Raising a lower bound one three-body moment at a time: 6 electrons in 5 orbitals of thioacetaldehyde with its C2–H7 bond stretched to 2.20 Å

Thioacetaldehyde (C₂H₄S, SMILES CC=S, with its heavy atoms numbered from the left), with its C2–H7 bond stretched from 1.09 to 2.20 Å. Its heavy atoms lie in the xy plane. Bond lengths in Å: C2–S 1.61. We keep 6 electrons in 5 atom-centred combinations of RHF/cc-pVDZ orbitals, and freeze the other 26. They are 1 = sp(C2→H7), 2 = s(H7), 3 = pz(C2), 4 = pz(S), 5 = p(S).

Let a_p and b_p remove an up and a down electron from orbital p, and E_pq = a_p†a_q + b_p†b_q. Then H = Σ h_pq E_pq + ½ Σ (pq|rs) (E_pq E_rs − δ_qr E_ps) is defined by these rounded integrals, with h_pq = h_qp and (pq|rs) = (qp|rs) = (rs|pq). Any others are set to zero. That can drop small repulsion integrals, apart from their mean field, which we add to h. With that and the rounding, this H is only a model of the active space. Energies are in millihartree.
h11 = −1999, h22 = −1457, h33 = −1926, h44 = −1969, h55 = −1971, h12 = −63, h15 = −103, h25 = 5, h34 = −117
(11|11) = 635, (11|22) = 287, (11|33) = 547, (11|44) = 272, (11|55) = 271, (22|22) = 603, (22|33) = 236, (22|44) = 162, (22|55) = 164, (33|33) = 613, (33|44) = 291, (33|55) = 278, (44|44) = 478, (44|55) = 424, (55|55) = 476
(12|12) = 8, (13|13) = 39, (14|14) = 2, (15|15) = 5, (34|34) = 6, (45|45) = 27
(11|12) = −18, (11|15) = −7, (11|34) = −11, (22|12) = −8, (22|15) = −5, (22|25) = 11, (33|12) = −22, (33|34) = −9, (44|12) = −5, (44|15) = 7, (44|34) = 2, (55|12) = −4, (55|15) = 7, (55|25) = 2
(13|14) = −3, (13|45) = 3, (15|34) = 3

E₀ is the lowest energy of this finite-basis H for N↑ = 3 up and N↓ = 3 down electrons. Write u_p = a_p†a_p and d_p = b_p†b_p for the occupations. ⟨H⟩ is linear in the moments, the expectation values of normal-ordered products, which make up the reduced density matrices (RDMs). As H is real, we can take the state to be real, so that a product and its adjoint have the same moment. We also average every state over exchanging up and down, so that ⟨d1⟩ = ⟨u1⟩ and so on. Minimizing ⟨H⟩ over all values of the moments that meet a chosen set of necessary conditions is a semidefinite program, and gives a lower bound (the variational 2-RDM method, or bootstrap).

The N-representability conditions that we impose are:
- Sum rules: ⟨(N↑ − 3)X⟩ = ⟨(N↓ − 3)X⟩ = 0, where X is 1, a_p†a_q or b_p†b_q.
- Products of occupations have the moments of some probability distribution over determinants. Any other moment has the box bounds ±0.5.
- The square O†O has ⟨O†O⟩ ≥ 0 for every real combination O of the operators in a chosen basis, so that their moment matrix ⟨A†B⟩ is positive semidefinite. It has a block for each way of changing N↑ and N↓, up to exchanging them: a†a (with b†b and 1), a†b, aa, ba, a†a†, a†b†, a and a†. Complete blocks give the P (pair), Q (hole pair) and G (particle–hole) conditions.

This H is small enough to diagonalize, so we do that first. To make a trial state, we take the main kets of the exact lowest state, and optimize and round their amplitudes. This trial state, which we don't normalize, gives an upper bound. In its kets, pq creates the singlet pair a_p†b_q† + a_q†b_p†, and pp creates a_p†b_p†.
ψ = 50|12 34 55⟩ + 46|12 44 55⟩ + 29|22 34 55⟩ − 28|11 25 44⟩ + 23|11 44 55⟩ + 22|12 33 55⟩ + 21|11 34 55⟩ + 21|22 44 55⟩ − 16|11 25 34⟩ + 16|15 22 44⟩ + 16|22 33 55⟩ + 12|15 22 34⟩ + 9|11 33 55⟩ + 6|11 22 44⟩ − 5|11 25 33⟩ + 5|13 24 55⟩ + 4|15 22 33⟩ + 3|11 22 34⟩
Its energy is U ≈ −7121.753, and its correlation energy, counted from the determinant of its most occupied natural orbitals, is 81. The orbitals hold 1.08, 1.09, 0.73, 1.27 and 1.82 electrons, each rounded separately. By the gap we mean U minus the lower bound, and by a gain or loss a rise or fall of the lower bound.

Let T be a product that moves one or two electrons, and let Π project on a pattern of occupations of some spin orbitals that T leaves alone, its spectators. The Cauchy–Schwarz inequality gives |⟨ΠT⟩| ≤ √(⟨ΠT†T⟩⟨ΠTT†⟩), which is the condition from a 2×2 moment matrix. For T = a1†a2, say, T†T = u2(1 − u1) and TT† = u1(1 − u2). So the right side has the probabilities of the determinants that ΠT acts on and leads to, and our distribution gives both. With one spectator for a T that moves two electrons, or two for a T that moves one, the left sides for all the patterns share a single new three-body moment z: the average of T times the spectators' occupations. Each confines z to an interval, and if the intervals don't meet, the minimizer is ruled out.

We start with these operators in the basis:
Complete blocks: a†a†, a†b†
The bound is then −7249.9.

At each step we add one three-body moment with its inequalities. A candidate's conflict is the highest lower end of its intervals minus the lowest upper end, which is never positive in a true state. We work it out for every new moment whose patterns can all occur. Where it is positive, we shortlist the moments with the largest conflicts, the best by a cheap score that uses ψ, and a few at random. We try each candidate by solving again, and keep the best. Those that we show or work through are picked afterwards: the winner, and a random sample of the others. Choices are made before rounding, and ties or very near ties are broken arbitrarily. Gains, losses and computed bounds follow from the rounded gaps, so a very small gain or loss shows as zero. Moments, matrix entries, weights and other diagnostics are each rounded from unrounded values, so they can disagree in the last digits, or show as zero when small. Numbers are computed in floating point unless they are called proved. Proved bounds are rounded outwards, and the windows between them come from the printed numbers, as do percentages. By the minimizer we mean the optimal moments, taken near their analytic centre if they aren't unique.

Step 1. The gap is 128.1. We try 20 candidates, and show 9.
The off-diagonal moments that lower the minimizer's energy most, relative to ψ, are ⟨a1†b3†b1a3⟩ = −0.23 (−0.02 in ψ; coefficient 78 in ⟨H⟩, counting every term with this moment), ⟨a1†a5⟩ = 0.222 (0.190 in ψ; coefficient −412 in ⟨H⟩) and ⟨a1†b1†b3a3⟩ = −0.11 (0.00 in ψ; coefficient 78 in ⟨H⟩).
The minimizer's likeliest determinants, leaving out mirror images, have these probabilities (and in ψ): u1u4u5d2d3d5 0.14 (0.092), u1u3u5d2d4d5 0.14 (0.11), u1u2u4d1d4d5 0.067 (0.036), u1u2u4d3d4d5 0.037 (0.0000), u2u3u5d2d3d5 0.034 (0.012), u1u2u5d3d4d5 0.024 (0.0011), u1u4u5d2d4d5 0.017 (0.10).
(a) Take T = a1†a2 and z = ⟨d1d4T⟩. The minimizer has ⟨T⟩ = 0.382 (0.372 in ψ; coefficient −252 in ⟨H⟩), ⟨d1T⟩ = 0.236 (0.19 in ψ; coefficient −72 in ⟨H⟩) and ⟨d4T⟩ = 0.181 (0.23 in ψ; coefficient −20 in ⟨H⟩).
For d1 = 1 and d4 = 1, |z| ≤ √(0.179 × 0.0798) = 0.120.
For d1 = 1 and d4 = 0, |⟨d1T⟩ − z| ≤ √(0.15 × 0) = 0.000, so 0.236 ≤ z ≤ 0.236.
For d1 = 0 and d4 = 1, |⟨d4T⟩ − z| ≤ √(0.0162 × 0.171) = 0.053, so 0.128 ≤ z ≤ 0.234.
For d1 = 0 and d4 = 0, |⟨T⟩ − ⟨d1T⟩ − ⟨d4T⟩ + z| ≤ √(0.0399 × 0.144) = 0.076, so −0.041 ≤ z ≤ 0.111.
The conflict is 0.125, and adding z gains 13.4.
(b) Take T = a1†a2 and z = ⟨d2d4T⟩. The minimizer has ⟨T⟩ = 0.382 (0.372 in ψ; coefficient −252 in ⟨H⟩), ⟨d2T⟩ = 0.319 (0.22 in ψ; coefficient −32 in ⟨H⟩) and ⟨d4T⟩ = 0.181 (0.23 in ψ; coefficient −20 in ⟨H⟩).
For d2 = 1 and d4 = 1, |z| ≤ √(0.0111 × 0.239) = 0.052.
For d2 = 1 and d4 = 0, |⟨d2T⟩ − z| ≤ √(0.0514 × 0.144) = 0.086, so 0.233 ≤ z ≤ 0.405.
For d2 = 0 and d4 = 1, |⟨d4T⟩ − z| ≤ √(0.184 × 0.0122) = 0.047, so 0.134 ≤ z ≤ 0.228.
For d2 = 0 and d4 = 0, |⟨T⟩ − ⟨d2T⟩ − ⟨d4T⟩ + z| ≤ √(0.14 × 0) = 0.000, so 0.118 ≤ z ≤ 0.118.
The conflict is 0.181, and adding z gains 35.4.
Other candidates:
T | spectators | conflict | gain
a1†a2 | u3, d2 | 0.17 | 35.3
a1†a2 | u4, d1 | 0.12 | 15.9
a1†a2 | u4, d2 | 0.17 | 35.3
a1†a2 | d1, d3 | 0.12 | 20.1
a1†a2 | d1, d5 | 0.13 | 17.6
a1†a2 | d2, d3 | 0.18 | 35.1
a1†b2†b4a3 | d1 | 0.28 | 6.7
We keep T = a1†a2 with spectators d2 and d4.

Step 2. The gap is 92.7. We try 21 candidates, and show 10.
(a) Take T = a3†a4 and z = ⟨u5d4T⟩. The minimizer has ⟨T⟩ = 0.449 (0.444 in ψ; coefficient −468 in ⟨H⟩), ⟨u5T⟩ = 0.400 (0.408 in ψ; coefficient 0 in ⟨H⟩) and ⟨d4T⟩ = 0.328 (0.307 in ψ; coefficient 8 in ⟨H⟩).
For u5 = 1 and d4 = 1, |z| ≤ √(0.1273 × 0.324) = 0.203.
For u5 = 1 and d4 = 0, |⟨u5T⟩ − z| ≤ √(0.349 × 0.0406) = 0.119, so 0.281 ≤ z ≤ 0.519.
For u5 = 0 and d4 = 1, |⟨d4T⟩ − z| ≤ √(0.108 × 0.0207) = 0.047, so 0.281 ≤ z ≤ 0.375.
For u5 = 0 and d4 = 0, |⟨T⟩ − ⟨u5T⟩ − ⟨d4T⟩ + z| ≤ √(0.012 × 0) = 0.000, so 0.279 ≤ z ≤ 0.279.
The conflict is 0.078, and adding z gains 10.3.
(b) Take T = a3†a4 and z = ⟨d4d5T⟩. The minimizer has ⟨T⟩ = 0.449 (0.444 in ψ; coefficient −468 in ⟨H⟩), ⟨d4T⟩ = 0.328 (0.307 in ψ; coefficient 8 in ⟨H⟩) and ⟨d5T⟩ = 0.410 (0.4081 in ψ; coefficient 0 in ⟨H⟩).
For d4 = 1 and d5 = 1, |z| ≤ √(0.1272 × 0.332) = 0.206.
For d4 = 1 and d5 = 0, |⟨d4T⟩ − z| ≤ √(0.108 × 0.0123) = 0.036, so 0.292 ≤ z ≤ 0.364.
For d4 = 0 and d5 = 1, |⟨d5T⟩ − z| ≤ √(0.341 × 0.0406) = 0.118, so 0.292 ≤ z ≤ 0.528.
For d4 = 0 and d5 = 0, |⟨T⟩ − ⟨d4T⟩ − ⟨d5T⟩ + z| ≤ √(0.021 × 0) = 0.000, so 0.289 ≤ z ≤ 0.289.
The conflict is 0.086, and adding z gains 16.2.
Other candidates:
T | spectators | conflict | gain
a3†a4 | u2, d4 | 0.067 | 5.7
a3†a4 | d2, d3 | 0.077 | 7.1
a3†a4 | d3, d5 | 0.076 | 15.7
a1†b1†b3a3 | u4 | 0.17 | 12.4
a1†b2†b3a3 | u4 | 0.25 | 8.2
a1†b2†b3a4 | d4 | 0.29 | 6.3
a1†b3†b1a3 | u4 | 0.22 | 15.3
a4†b5†b4a5 | u1 | 0.012 | 0.9
We keep T = a3†a4 with spectators d4 and d5.

Step 3. The gap is 76.5. We try 21 candidates, and show 8.
Off the diagonal, the energy is lowered most by ⟨a1†b3†b1a3⟩ = −0.28 (−0.02 in ψ; coefficient 78 in ⟨H⟩), ⟨a1†b1†b3a3⟩ = −0.22 (0.00 in ψ; coefficient 78 in ⟨H⟩), ⟨a1†a5⟩ = 0.23 (0.19 in ψ; coefficient −412 in ⟨H⟩) and ⟨a1†b3†b1a4⟩ = 0.23 (−0.01 in ψ; coefficient −12 in ⟨H⟩).
(a) Take T = a1†b2†b4a3 and z = ⟨d3T⟩. The minimizer has ⟨T⟩ = −0.29 (0.00 in ψ; coefficient 0 in ⟨H⟩).
For d3 = 1, |z| ≤ √(0 × 0.15) = 0.00.
For d3 = 0, |⟨T⟩ − z| ≤ √(0.13 × 0) = 0.00, so −0.29 ≤ z ≤ −0.29.
The conflict is 0.29, and adding z gains 2.7.
(b) Take T = a1†b3†b1a4 and z = ⟨d2T⟩. The minimizer has ⟨T⟩ = 0.23 (−0.01 in ψ; coefficient −12 in ⟨H⟩).
For d2 = 1, |z| ≤ √(0.026 × 0.00094) = 0.00.
For d2 = 0, |⟨T⟩ − z| ≤ √(0.063 × 0) = 0.00, so 0.23 ≤ z ≤ 0.23.
The conflict is 0.23, and adding z gains 13.6.
Other candidates:
T | spectators | conflict | gain
a1†b1†b3a3 | u5 | 0.14 | 7.6
a1†b3†b1a3 | u4 | 0.27 | 16.2
a1†b3†b1a3 | u5 | 0.13 | 8.1
a1†b3†b1a4 | u2 | 0.22 | 13.6
a1†b3†b1a4 | u5 | 0.23 | 13.5
a1†b4†b2a3 | d5 | 0.14 | 1.3
We keep T = a1†b3†b1a3 with spectator u4.

Step 4. The gap is 60.3. We try 21 candidates, and show 11.
The minimizer's likeliest determinants, leaving out mirror images, have these probabilities (and in ψ): u1u4u5d2d3d5 0.12 (0.092), u1u3u5d2d4d5 0.082 (0.11), u1u2u4d1d4d5 0.066 (0.036), u2u3u5d2d3d5 0.062 (0.012), u1u4u5d1d4d5 0.042 (0.024), u1u2u4d3d4d5 0.041 (0.0000), u2u3u5d2d4d5 0.035 (0.038).
(a) Take T = a1†b1†b4a3 and z = ⟨u2T⟩. The minimizer has ⟨T⟩ = 0.192 (0.00 in ψ; coefficient −12 in ⟨H⟩).
For u2 = 1, |z| ≤ √(0.035 × 0) = 0.000.
For u2 = 0, |⟨T⟩ − z| ≤ √(0 × 0.0076) = 0.000, so 0.192 ≤ z ≤ 0.192.
The conflict is 0.192, and adding z gains 11.1.
(b) Take T = a1†b1†b4a3 and z = ⟨d2T⟩. The minimizer has ⟨T⟩ = 0.192 (0.00 in ψ; coefficient −12 in ⟨H⟩).
For d2 = 1, |z| ≤ √(0.035 × 0) = 0.000.
For d2 = 0, |⟨T⟩ − z| ≤ √(0 × 0.0076) = 0.000, so 0.192 ≤ z ≤ 0.192.
The conflict is 0.192, and adding z gains 11.0.
Other candidates:
T | spectators | conflict | gain
a1†a2 | d1, d3 | 0.063 | 1.6
a3†a4 | d2, d3 | 0.062 | 2.4
a1†b1†b3a3 | u2 | 0.11 | 7.4
a1†b1†b4a3 | u5 | 0.18 | 10.1
a1†b1†b4a3 | d3 | 0.19 | 10.8
a1†b2†b3a3 | u2 | 0.24 | 2.6
a1†b2†b4a3 | d1 | 0.26 | 2.4
a1†b2†b4a3 | d3 | 0.26 | 2.4
a1†b3†b2a3 | d5 | 0.23 | 1.1
We keep T = a1†b1†b4a3 with spectator u2.

Step 5. The gap is 49.2. We try 21 candidates, and show 8.
Off the diagonal, the energy is lowered most by ⟨a1†a5⟩ = 0.25 (0.19 in ψ; coefficient −412 in ⟨H⟩), ⟨a1†b3†b1a3⟩ = −0.12 (−0.02 in ψ; coefficient 78 in ⟨H⟩), ⟨a1†b1†b3a3⟩ = −0.09 (0.00 in ψ; coefficient 78 in ⟨H⟩) and ⟨d2a2†a5⟩ = −0.15 (−0.10 in ψ; coefficient 44 in ⟨H⟩).
(a) Take T = a1†a5 and z = ⟨u4d2T⟩. The minimizer has ⟨T⟩ = 0.248 (0.19 in ψ; coefficient −412 in ⟨H⟩), ⟨u4T⟩ = 0.184 (0.13 in ψ; coefficient 28 in ⟨H⟩) and ⟨d2T⟩ = 0.079 (0.057 in ψ; coefficient −20 in ⟨H⟩).
For u4 = 1 and d2 = 1, |z| ≤ √(0.090 × 0.0491) = 0.066.
For u4 = 1 and d2 = 0, |⟨u4T⟩ − z| ≤ √(0.122 × 0.1113) = 0.117, so 0.067 ≤ z ≤ 0.301.
For u4 = 0 and d2 = 1, |⟨d2T⟩ − z| ≤ √(0.106 × 0.0172) = 0.043, so 0.036 ≤ z ≤ 0.122.
For u4 = 0 and d2 = 0, |⟨T⟩ − ⟨u4T⟩ − ⟨d2T⟩ + z| ≤ √(0.14 × 0) = 0.000, so 0.015 ≤ z ≤ 0.015.
The conflict is 0.052, and adding z gains 1.9.
(b) Take T = a1†b2†b3a3 and z = ⟨u2T⟩. The minimizer has ⟨T⟩ = 0.23 (0.00 in ψ; coefficient 0 in ⟨H⟩).
For u2 = 1, |z| ≤ √(0 × 0.0019) = 0.00.
For u2 = 0, |⟨T⟩ − z| ≤ √(0 × 0.081) = 0.00, so 0.23 ≤ z ≤ 0.23.
The conflict is 0.23, and adding z gains 1.8.
Other candidates:
T | spectators | conflict | gain
a3†a4 | u1, d3 | 0.085 | 5.4
a3†a4 | u5, d3 | 0.053 | 3.6
a3†a4 | d2, d3 | 0.084 | 5.8
a1†b2†b3a3 | u4 | 0.23 | 1.8
a1†b2†b3a3 | u5 | 0.23 | 1.8
a1†b2†b3a3 | d5 | 0.23 | 1.8
We keep T = a3†a4 with spectators d2 and d3.

Step 6. The gap is 43.4. We try 21 candidates, and show 10.
(a) Take T = a1†a5 and z = ⟨u3d3T⟩. The minimizer has ⟨T⟩ = 0.241 (0.19 in ψ; coefficient −412 in ⟨H⟩), ⟨u3T⟩ = 0.082 (0.058 in ψ; coefficient 0 in ⟨H⟩) and ⟨d3T⟩ = 0.072 (0.062 in ψ; coefficient 0 in ⟨H⟩).
For u3 = 1 and d3 = 1, |z| ≤ √(0.052 × 0.00078) = 0.006.
For u3 = 1 and d3 = 0, |⟨u3T⟩ − z| ≤ √(0.198 × 0.0295) = 0.076, so 0.006 ≤ z ≤ 0.158.
For u3 = 0 and d3 = 1, |⟨d3T⟩ − z| ≤ √(0.152 × 0.0386) = 0.077, so −0.005 ≤ z ≤ 0.149.
For u3 = 0 and d3 = 0, |⟨T⟩ − ⟨u3T⟩ − ⟨d3T⟩ + z| ≤ √(0.0252 × 0.105) = 0.051, so −0.138 ≤ z ≤ −0.036.
The conflict is 0.042, and adding z gains 4.5.
(b) Take T = a1†a5 and z = ⟨u3d4T⟩. The minimizer has ⟨T⟩ = 0.241 (0.19 in ψ; coefficient −412 in ⟨H⟩), ⟨u3T⟩ = 0.082 (0.058 in ψ; coefficient 0 in ⟨H⟩) and ⟨d4T⟩ = 0.178 (0.13 in ψ; coefficient 28 in ⟨H⟩).
For u3 = 1 and d4 = 1, |z| ≤ √(0.196 × 0.0295) = 0.076.
For u3 = 1 and d4 = 0, |⟨u3T⟩ − z| ≤ √(0.054 × 0.00078) = 0.006, so 0.076 ≤ z ≤ 0.088.
For u3 = 0 and d4 = 1, |⟨d4T⟩ − z| ≤ √(0.0351 × 0.124) = 0.066, so 0.112 ≤ z ≤ 0.244.
For u3 = 0 and d4 = 0, |⟨T⟩ − ⟨u3T⟩ − ⟨d4T⟩ + z| ≤ √(0.143 × 0.0199) = 0.053, so −0.034 ≤ z ≤ 0.072.
The conflict is 0.040, and adding z gains 6.1.
Other candidates:
T | spectators | conflict | gain
a1†a5 | u3, d2 | 0.052 | 1.8
a1†a5 | u4, d1 | 0.047 | 2.5
a1†a5 | u4, d2 | 0.052 | 2.3
a1†b2†b3a3 | u4 | 0.23 | 1.1
a1†b2†b3a3 | d1 | 0.23 | 1.1
a1†b2†b3a3 | d5 | 0.23 | 1.1
a1†b3†b5a4 | u3 | 0.049 | 2.5
a2†b5†b4a4 | d3 | 0.064 | 0.5
We keep T = a1†a5 with spectators u3 and d4.

Step 7. The gap is 37.3. We try 21 candidates, and show 6.
Off the diagonal, the energy is lowered most by ⟨a1†a5⟩ = 0.225 (0.190 in ψ; coefficient −412 in ⟨H⟩), ⟨a1†b3†b1a3⟩ = −0.07 (−0.02 in ψ; coefficient 78 in ⟨H⟩), ⟨d1a1†a2⟩ = 0.24 (0.19 in ψ; coefficient −72 in ⟨H⟩) and ⟨d2a2†a5⟩ = −0.17 (−0.10 in ψ; coefficient 44 in ⟨H⟩).
The minimizer's likeliest determinants, leaving out mirror images, have these probabilities (and in ψ): u1u4u5d2d3d5 0.14 (0.092), u1u3u5d2d4d5 0.10 (0.11), u1u2u4d1d4d5 0.064 (0.036), u2u3u5d2d3d5 0.051 (0.012), u1u4u5d1d4d5 0.049 (0.024), u1u4u5d2d4d5 0.038 (0.10), u1u2u4d2d3d5 0.025 (0.0065).
(a) Take T = a1†a5 and z = ⟨d1d5T⟩. The minimizer has ⟨T⟩ = 0.225 (0.190 in ψ; coefficient −412 in ⟨H⟩), ⟨d1T⟩ = 0.168 (0.140 in ψ; coefficient −28 in ⟨H⟩) and ⟨d5T⟩ = 0.209 (0.183 in ψ; coefficient 28 in ⟨H⟩).
For d1 = 1 and d5 = 1, |z| ≤ √(0.277 × 0.0647) = 0.134.
For d1 = 1 and d5 = 0, |⟨d1T⟩ − z| ≤ √(0.093 × 0) = 0.000, so 0.168 ≤ z ≤ 0.168.
For d1 = 0 and d5 = 1, |⟨d5T⟩ − z| ≤ √(0.0682 × 0.093) = 0.080, so 0.129 ≤ z ≤ 0.289.
For d1 = 0 and d5 = 0, |⟨T⟩ − ⟨d1T⟩ − ⟨d5T⟩ + z| ≤ √(0 × 0.0014) = 0.000, so 0.152 ≤ z ≤ 0.152.
The conflict is 0.034, and adding z gains 0.7.
(b) Take T = a1†b3†b1a4 and z = ⟨d5T⟩. The minimizer has ⟨T⟩ = 0.136 (−0.01 in ψ; coefficient −12 in ⟨H⟩).
For d5 = 1, |z| ≤ √(0.040 × 0.0036) = 0.012.
For d5 = 0, |⟨T⟩ − z| ≤ √(0.035 × 0) = 0.000, so 0.136 ≤ z ≤ 0.136.
The conflict is 0.124, and adding z gains 3.1.
Other candidates:
T | spectators | conflict | gain
a1†a2 | d1, d2 | 0.042 | 0.7
a1†a5 | d1, d3 | 0.037 | 0.9
a1†a5 | d1, d4 | 0.035 | 1.0
a1†b2†b3a3 | d1 | 0.22 | 0.8
We keep T = a1†b3†b1a4 with spectator d5.

Step 8. The gap is 34.2. We try 21 candidates, and show 8.
(a) Take T = a1†a2 and z = ⟨d1d2T⟩. The minimizer has ⟨T⟩ = 0.350 (0.372 in ψ; coefficient −252 in ⟨H⟩), ⟨d1T⟩ = 0.238 (0.19 in ψ; coefficient −72 in ⟨H⟩) and ⟨d2T⟩ = 0.220 (0.224 in ψ; coefficient −32 in ⟨H⟩).
For d1 = 1 and d2 = 1, |z| ≤ √(0.072 × 0.0643) = 0.068.
For d1 = 1 and d2 = 0, |⟨d1T⟩ − z| ≤ √(0.289 × 0.0608) = 0.133, so 0.105 ≤ z ≤ 0.371.
For d1 = 0 and d2 = 1, |⟨d2T⟩ − z| ≤ √(0.0697 × 0.289) = 0.142, so 0.078 ≤ z ≤ 0.362.
For d1 = 0 and d2 = 0, |⟨T⟩ − ⟨d1T⟩ − ⟨d2T⟩ + z| ≤ √(0 × 0) = 0.000, so 0.108 ≤ z ≤ 0.108.
The conflict is 0.040, and adding z gains 0.6.
(b) Take T = a1†a5 and z = ⟨d1d4T⟩. The minimizer has ⟨T⟩ = 0.222 (0.190 in ψ; coefficient −412 in ⟨H⟩), ⟨d1T⟩ = 0.165 (0.140 in ψ; coefficient −28 in ⟨H⟩) and ⟨d4T⟩ = 0.160 (0.128 in ψ; coefficient 28 in ⟨H⟩).
For d1 = 1 and d4 = 1, |z| ≤ √(0.249 × 0.0638) = 0.126.
For d1 = 1 and d4 = 0, |⟨d1T⟩ − z| ≤ √(0.12 × 0.00051) = 0.008, so 0.157 ≤ z ≤ 0.173.
For d1 = 0 and d4 = 1, |⟨d4T⟩ − z| ≤ √(0.0089 × 0.065) = 0.024, so 0.136 ≤ z ≤ 0.184.
For d1 = 0 and d4 = 0, |⟨T⟩ − ⟨d1T⟩ − ⟨d4T⟩ + z| ≤ √(0.061 × 0.0251) = 0.039, so 0.064 ≤ z ≤ 0.142.
The conflict is 0.031, and adding z gains 0.6.
Other candidates:
T | spectators | conflict | gain
a1†a2 | u3, d1 | 0.046 | 1.3
a1†a2 | u4, d1 | 0.046 | 2.4
a1†a5 | d1, d3 | 0.033 | 0.6
a1†a4†a5a3 | d5 | 0.0025 | 0.0
a1†b2†b3a3 | u5 | 0.21 | 0.7
a2†b3†b5a3 | u1 | 0.13 | 0.3
We keep T = a1†a2 with spectators u4 and d1.

Step 9. The gap is 31.8. We try 17 candidates, and show 7.
Off the diagonal, the energy is lowered most by ⟨a1†a5⟩ = 0.224 (0.190 in ψ; coefficient −412 in ⟨H⟩), ⟨a1†b1†b3a3⟩ = −0.05 (0.00 in ψ; coefficient 78 in ⟨H⟩), ⟨a1†b3†b1a3⟩ = −0.06 (−0.02 in ψ; coefficient 78 in ⟨H⟩) and ⟨d2a2†a5⟩ = −0.16 (−0.10 in ψ; coefficient 44 in ⟨H⟩).
(a) Take T = a2†b3†b2a3 and z = ⟨u1T⟩. The minimizer has ⟨T⟩ = −0.28 (0.02 in ψ; coefficient 0 in ⟨H⟩).
For u1 = 1, |z| ≤ √(0.10 × 0.017) = 0.04.
For u1 = 0, |⟨T⟩ − z| ≤ √(0.011 × 0.10) = 0.03, so −0.31 ≤ z ≤ −0.25.
The conflict is 0.21, and adding z gains 0.2.
(b) Take T = a1†b5†b3a3 and z = ⟨d1T⟩. The minimizer has ⟨T⟩ = 0.136 (0.00 in ψ; coefficient 0 in ⟨H⟩).
For d1 = 1, |z| ≤ √(0.00065 × 0.12) = 0.009.
For d1 = 0, |⟨T⟩ − z| ≤ √(0 × 0.065) = 0.000, so 0.136 ≤ z ≤ 0.136.
The conflict is 0.127, and adding z gains 1.4.
Other candidates:
T | spectators | conflict | gain
a1†a5 | u3, d2 | 0.036 | 0.4
a1†b2†b3a3 | d4 | 0.19 | 0.8
a1†b2†b5a5 | d4 | 0.0053 | 0.1
a2†b3†b2a3 | u4 | 0.22 | 0.2
a1†b5†b4a3 | d3 | 0.11 | 1.2
We keep T = a1†b5†b3a3 with spectator d1.

Step 10. The gap is 30.4. We try 15 candidates, and show 7.
The minimizer's likeliest determinants, leaving out mirror images, have these probabilities (and in ψ): u1u4u5d2d3d5 0.12 (0.092), u1u3u5d2d4d5 0.088 (0.11), u1u2u4d1d4d5 0.074 (0.036), u2u3u5d2d3d5 0.051 (0.012), u1u4u5d2d4d5 0.050 (0.10), u1u4u5d1d4d5 0.044 (0.024), u2u3u5d2d4d5 0.023 (0.038).
(a) Take T = a1†a5 and z = ⟨u4d4T⟩. The minimizer has ⟨T⟩ = 0.2265 (0.19 in ψ; coefficient −412 in ⟨H⟩), ⟨u4T⟩ = 0.1621 (0.132 in ψ; coefficient 28 in ⟨H⟩) and ⟨d4T⟩ = 0.1649 (0.13 in ψ; coefficient 28 in ⟨H⟩).
For u4 = 1 and d4 = 1, |z| ≤ √(0.09068 × 0.1143) = 0.1018.
For u4 = 1 and d4 = 0, |⟨u4T⟩ − z| ≤ √(0.1310 × 0.02607) = 0.0584, so 0.1037 ≤ z ≤ 0.2205.
For u4 = 0 and d4 = 1, |⟨d4T⟩ − z| ≤ √(0.1679 × 0.01853) = 0.0558, so 0.1091 ≤ z ≤ 0.2207.
For u4 = 0 and d4 = 0, |⟨T⟩ − ⟨u4T⟩ − ⟨d4T⟩ + z| ≤ √(0.051 × 0.00052) = 0.0051, so 0.0954 ≤ z ≤ 0.1056.
The conflict is 0.0073, and adding z gains 0.8.
(b) Take T = a1†b3†b2a3 and z = ⟨u4T⟩. The minimizer has ⟨T⟩ = 0.22 (0.00 in ψ; coefficient 0 in ⟨H⟩).
For u4 = 1, |z| ≤ √(0.012 × 0.015) = 0.01.
For u4 = 0, |⟨T⟩ − z| ≤ √(0.044 × 0.0017) = 0.01, so 0.21 ≤ z ≤ 0.23.
The conflict is 0.20, and adding z gains 0.4.
Other candidates:
T | spectators | conflict | gain
a1†a2 | d3, d5 | 0.036 | 1.3
a1†a5 | u4, d1 | 0.027 | 1.3
a1†b3†b2a3 | u5 | 0.20 | 0.4
a1†b3†b2a3 | d4 | 0.19 | 0.4
a3†b3†b5a5 | u4 | 0.0014 | 0.0
We keep T = a1†a5 with spectators u4 and d1.

Step 11. The gap is 29.08. We try 15 candidates, and show 9.
Off the diagonal, the energy is lowered most by ⟨a1†a5⟩ = 0.222 (0.190 in ψ; coefficient −412 in ⟨H⟩), ⟨a1†b1†b3a3⟩ = −0.05 (0.00 in ψ; coefficient 78 in ⟨H⟩), ⟨a1†b3†b1a3⟩ = −0.06 (−0.02 in ψ; coefficient 78 in ⟨H⟩) and ⟨d2a2†a5⟩ = −0.15 (−0.10 in ψ; coefficient 44 in ⟨H⟩).
(a) Take T = a1†b3†b2a3 and z = ⟨u5T⟩. The minimizer has ⟨T⟩ = 0.22 (0.00 in ψ; coefficient 0 in ⟨H⟩).
For u5 = 1, |z| ≤ √(0.059 × 0.0017) = 0.01.
For u5 = 0, |⟨T⟩ − z| ≤ √(0.00032 × 0.013) = 0.00, so 0.22 ≤ z ≤ 0.22.
The conflict is 0.21, and adding z gains 0.51.
(b) Take T = a1†b3†b2a3 and z = ⟨d4T⟩. The minimizer has ⟨T⟩ = 0.215 (0.00 in ψ; coefficient 0 in ⟨H⟩).
For d4 = 1, |z| ≤ √(0.058 × 0.0115) = 0.026.
For d4 = 0, |⟨T⟩ − z| ≤ √(0.0017 × 0.0034) = 0.002, so 0.213 ≤ z ≤ 0.217.
The conflict is 0.187, and adding z gains 0.45.
Other candidates:
T | spectators | conflict | gain
a1†b3†b2a3 | u4 | 0.19 | 0.48
a1†b3†b2a3 | d5 | 0.19 | 0.48
a2†b3†b2a3 | u4 | 0.21 | 0.27
a2†b3†b2a4 | u5 | 0.17 | 0.42
a2†b3†b5a3 | u1 | 0.17 | 0.67
a2†b3†b5a3 | u4 | 0.16 | 0.60
a2†b3†b5a3 | d1 | 0.17 | 0.66
We keep T = a2†b3†b5a3 with spectator u1.

With 11 three-body moments, the bound is −7150.16 and the gap is 28.41. We stop here to keep the program small. This is what each of the earlier moments is now worth:
T | spectators | gain when added | loss if removed now
a1†a2 | d2, d4 | 35.4 | 31.4
a3†a4 | d4, d5 | 16.2 | 2.9
a1†b3†b1a3 | u4 | 16.2 | 5.7
a1†b1†b4a3 | u2 | 11.1 | 12.9
a3†a4 | d2, d3 | 5.8 | 6.0
a1†a5 | u3, d4 | 6.1 | 5.9
a1†b3†b1a4 | d5 | 3.1 | 2.7
a1†a2 | u4, d1 | 2.4 | 1.46
a1†b5†b3a3 | d1 | 1.4 | 1.41
a1†a5 | u4, d1 | 1.3 | 1.39
For comparison, complete P, Q and G conditions with our distribution over determinants but none of these inequalities would leave a gap of 3.58. Adding the T1 and T2 conditions as well, ⟨O†O + OO†⟩ ≥ 0 for every cubic O, would leave 0.693.

The sum-of-squares certificate for the conditions that we chose, rounded to rational numbers and verified in exact arithmetic, proves E₀ ≥ −7150.17.

With the trial state, we have proved −7150.17 ≤ E₀ ≤ −7121.75, a window of 28.42, or 35% of ψ's correlation energy. Our earlier diagonalization gave E₀ ≈ −7122.37, so the lower bound is off by 27.80 and the upper by 0.62.